A one-dimensional cluster A₃BC with contact forces

The real line holds three bosons A of mass 2, one particle B of mass 1 and one particle C of mass 3. H = Σpᵢ²/2mᵢ + Σgᵢⱼδ(xᵢ − xⱼ) over ten pairs (ħ = 1), where g(AA) = 1, g(AB) = −4, g(AC) = −2 and g(BC) = −2. Is A₃BC stable, and where is the bottom E of its spectrum?

Decimal bounds, including those on the margin of stability, are rounded outwards (lower ones down, upper ones up). Percentages come from the printed bounds.

A pair of reduced mass μ has the cusp exp(−κ|x|), with κ = −μg: κ(AA) = −1 × 1 = −1, κ(AB) = 4 × 2/3 = 8/3, κ(AC) = 2 × 6/5 = 12/5 and κ(BC) = 2 × 3/4 = 3/2. So AB is bound at −½ × 8/3 × 4 = −16/3, AC is bound at −½ × 12/5 × 2 = −12/5 and BC is bound at −½ × 3/2 × 2 = −3/2.

Hall–Post: the internal kinetic energy is the sum of the pairs' relative ones with weights (mᵢ + mⱼ)/10, and each weight divides that pair's energy. Dropping the AA repulsion leaves E ≥ −3 × (16/3)/(3/10) − 3 × (12/5)/(1/2) − (3/2)/(2/5) = −4289/60 ≥ −71.4834.

Barta: E is at least the least Hψ/ψ of any positive ψ. The product ψ of the ten cusps cancels every δ, and decays in each gap at the rate a = Σκ of the pairs spanning it. With vᵢ = −∂ᵢ ln ψ/mᵢ, the ten orderings up to reflection have
ordering | a | v | Hψ/ψ = −Σ½mv² | probability, rounded to sum to 1
AAABC | 46/15, 122/15, 76/5, 87/10 | −23/15, −38/15, −53/15, 13/2, 29/10 | −8249/150 | 0.0326
AAACB | 46/15, 122/15, 76/5, 19/2 | −23/15, −38/15, −53/15, 19/10, 19/2 | −10769/150 | 0.0299
AABAC | 46/15, 122/15, 209/30, 87/10 | −23/15, −38/15, 7/6, −13/15, 29/10 | −10267/450 | 0.0712
AABCA | 46/15, 122/15, 209/30, 46/15 | −23/15, −38/15, 7/6, 13/10, 23/15 | −6451/450 | 0.2021
AACAB | 46/15, 122/15, 217/30, 19/2 | −23/15, −38/15, 3/10, −17/15, 19/2 | −8297/150 | 0.0628
AACBA | 46/15, 122/15, 217/30, 46/15 | −23/15, −38/15, 3/10, 25/6, 23/15 | −8971/450 | 0.1947
ABAAC | 46/15, 217/30, 209/30, 87/10 | −23/15, −25/6, 2/15, −13/15, 29/10 | −10987/450 | 0.0801
ABACA | 46/15, 217/30, 209/30, 46/15 | −23/15, −25/6, 2/15, 13/10, 23/15 | −7171/450 | 0.2273
ACAAB | 46/15, 209/30, 217/30, 19/2 | −23/15, −13/10, −2/15, −17/15, 19/2 | −7697/150 | 0.0734
BAAAC | 19/2, 217/30, 209/30, 87/10 | −19/2, 17/15, 2/15, −13/15, 29/10 | −8969/150 | 0.0259
The least value, in AAACB, proves E ≥ −10769/150 ≥ −71.7934. The probabilities go as 1/Πa, and averaging with their unrounded values gives E ≤ −26.7098.

The v need not be a gradient. Squaring ∂ᵢ + mᵢvᵢ proves E ≥ −max Σ½mv² whenever the separation speeds of two neighbours, before and after their exchange, add up to at least −2g: −2 for AA, 8 for AB, 4 for AC and 4 for BC. The optimum rounds to this, with v reversed and negated in mirror images.
ordering | v | Σ½mv²
AAABC | −1.01, −2.01, −3.01, 3.89, 2.73 | 32.8657
AAACB | −0.67, −1.67, −2.67, 1.21, 6.37 | 32.8513
AABAC | −2.34, −3.34, −0.14, 0.96, 3.19 | 32.82675
AABCA | −2.46, −3.46, 0.57, 1.55, 3.32 | 32.8118
AACAB | −1.34, −2.34, −0.01, 0.11, 7.14 | 32.77325
AACBA | −2.06, −3.06, −0.12, 2.9, 3.87 | 32.8107
ABAAC | −3.61, −3.67, 1.13, 0.13, 2.79 | 32.7365
ABACA | −3.85, −3.51, 0.46, 1.52, 2.86 | 32.83935
ACAAB | −2.1, −1.1, 0.57, −0.43, 7.23 | 32.87125
BAAAC | −6.95, 1.11, 0.11, −0.89, 2.11 | 32.8657
In AACAB, for instance, AA has 2 × (−1) = −2, AC has 2.33 + 1.67 = 4 with ACAAB, CA has 0.12 + 3.88 = 4 with AAACB and AB has 7.03 + 0.97 = 8 with AACBA. Hence E ≥ −32.87125.

For an upper bound, let the rate in a gap depend freely on the two groups that it separates: a = 5 for A–A₂BC, 7.8 for B–A₃C, 8.7 for C–A₃B, 9.6 for A₂–ABC, 8.5 for AB–A₂C, 8.8 for AC–A₂B and 13.7 for BC–A₃.
ordering | probability | v | Σ½mv² | contacts Σga
AAABC | 0.0529 | −2.5, −2.3, −2.05, 5, 2.9 | 40.86 | 5 + 9.6 − 54.8 − 17.4 = −57.6
AAACB | 0.0590 | −2.5, −2.3, −2.05, 59/30, 7.8 | 51.96 | 5 + 9.6 − 27.4 − 15.6 = −28.4
AABAC | 0.0824 | −2.5, −2.3, 0.8, 0.05, 2.9 | 24.48 | 5 − 38.4 − 35.2 − 17.4 = −86
AABCA | 0.1434 | −2.5, −2.3, 0.8, 19/15, 2.5 | 20.52 | 5 − 38.4 − 17.6 − 10 = −61
AACAB | 0.0952 | −2.5, −2.3, 11/30, 0.35, 7.8 | 42.28 | 5 − 19.2 − 17 − 31.2 = −62.4
AACBA | 0.1485 | −2.5, −2.3, 11/30, 3.5, 2.5 | 24.12 | 5 − 19.2 − 17 − 20 = −51.2
ABAAC | 0.0931 | −2.5, −3.5, −0.15, 0.05, 2.9 | 25.02 | −20 − 34 + 8.8 − 17.4 = −62.6
ABACA | 0.1620 | −2.5, −3.5, −0.15, 19/15, 2.5 | 21.05 | −20 − 34 − 17.6 − 10 = −81.6
ACAAB | 0.1038 | −2.5, −19/15, 0.15, 0.35, 7.8 | 39.22 | −10 − 17.6 + 8.5 − 31.2 = −50.3
BAAAC | 0.0597 | −7.8, −0.35, −0.15, 0.05, 2.9 | 43.18 | −31.2 + 8.5 + 8.8 − 17.4 = −31.3
The unrounded entries give E ≤ −30.0527, and sums of 3, 8 and 24 such functions, with identical particles told apart and then symmetrized, give −30.5975, −30.8009 and −30.8626 (4.4 s).

Against E ≤ −30.8626, relative gaps are 132% for Hall–Post, 133% for Barta and 6.4% for the unrounded v, whose bound is −32.8246 (30 ms). Dropping the AA repulsion lowers that to −39.279. Uncertified, the optimum's multipliers (and the trial state) give probability 0.117 (0.150) to ABACA, 0.117 (0.137) to AACBA and 0.110 (0.131) to AABCA, the trial state's three likeliest orderings, while ⟨δ⟩ is 1.71 (2.09) for AA, 3.62 (3.36) for AB, 3.33 (3.44) for AC and 3.68 (3.50) for BC.

The same bound on the fragments gives thresholds of at least −22.8249 for A + A₂BC, at least −16.5891 for C + A₃B, at least −13.4896 for AC + A₂B, at least −12.0532 for A₂ + ABC, at least −9.4746 for AB + A₂C, at least −5.4203 for B + A₃C and −3/2 for BC + A₃. So A₃BC is stable, by at least 8.0377, or about 26% of |E|.